Ground state of 4 logarithmic charges on the real line beside 1 fixed charge

4 classical unit charges move on the real line, with the pair energy −ln|x − x′|. Each also has the energy U(x) = x²/2 − (1/2)x − (1/2) ln|x|, from a displaced harmonic trap and a charge 1/2 fixed at 0. Find the lowest energy E₀, and how many charges lie on each side of 0.

Bounds, including the cost of any other n, are rounded outwards (lower ones down, upper ones up). Gaps come from the printed bounds.

With the order fixed, and the number n of charges left of 0, every term is convex, so the energy lies above its tangent plane and a stationary point is that sector's minimum. Following Stieltjes, let y = Π(x − x_i). The force on x_i from the other mobile charges is y″/(2y′), and must equal U′ = x − 1/2 − (1/2)/x. So xy″ + (−2x² + x + 1)y′ vanishes at all 4 zeros of y, and is a multiple of y. The leading power fixes the factor as −8x + λ, with λ still free.

Moving −8xy to the left leaves a tridiagonal eigenvalue problem for λ:
1 ↦ 8x
x ↦ 6x² + x + 1
x² ↦ 4x³ + 2x² + 4x
x³ ↦ 2x⁴ + 3x³ + 9x²
x⁴ ↦ 4x⁴ + 16x³
The leading minors of λ minus this matrix, by the three-term recursion, are
λ
λ² − λ − 8
λ³ − 3λ² − 30λ + 16
λ⁴ − 6λ³ − 57λ² + 142λ + 240
λ⁵ − 10λ⁴ − 65λ³ + 466λ² + 632λ − 1472

The last has 5 real roots. Each gives a y with a different n, as isolating its zeros in interval arithmetic shows, so every sector is covered. Σx and E use the unrounded zeros.
λ | Σx | zeros | n | E, at least
−6.834 | 5.417 | 0.213, 0.859, 1.68, 2.665 | 0 | 1.5232
−2.307 | 3.154 | −1.183, 0.493, 1.397, 2.446 | 1 | −0.502198
1.321 | 1.339 | −1.493, −0.497, 1.095, 2.235 | 2 | −0.496958
5.956 | −0.978 | −1.782, −0.867, −0.209, 1.881 | 3 | 1.5004
11.864 | −3.932 | −2.068, −1.203, −0.547, −0.115 | 4 | 6.1448
Each sector attains its E, so −0.502198 ≤ E₀ ≤ −0.502197, with n = 1. Any other n costs at least 0.0052 more. For n = 1, y ≈ x⁴ − 3.154x³ + 0.1842x² + 4.598x − 1.993.

Cluster bounds, for comparison. Averaging over all subsets of m charges, E is 12/(m(m − 1)) times the mean energy of a subset in the weaker field tU, with t = (m − 1)/3. The same equation gives a subset's minimum. The last column is the gap per pair, relative to the unit coupling.
m | t | best positions | minimum | factor | lower bound | gap
2 | 1/3 | −1.034, 1.824 | −0.55484 | 6 | −3.330 | 47%
3 | 2/3 | −1.146, 0.816, 2.23 | −0.79803 | 2 | −1.597 | 18%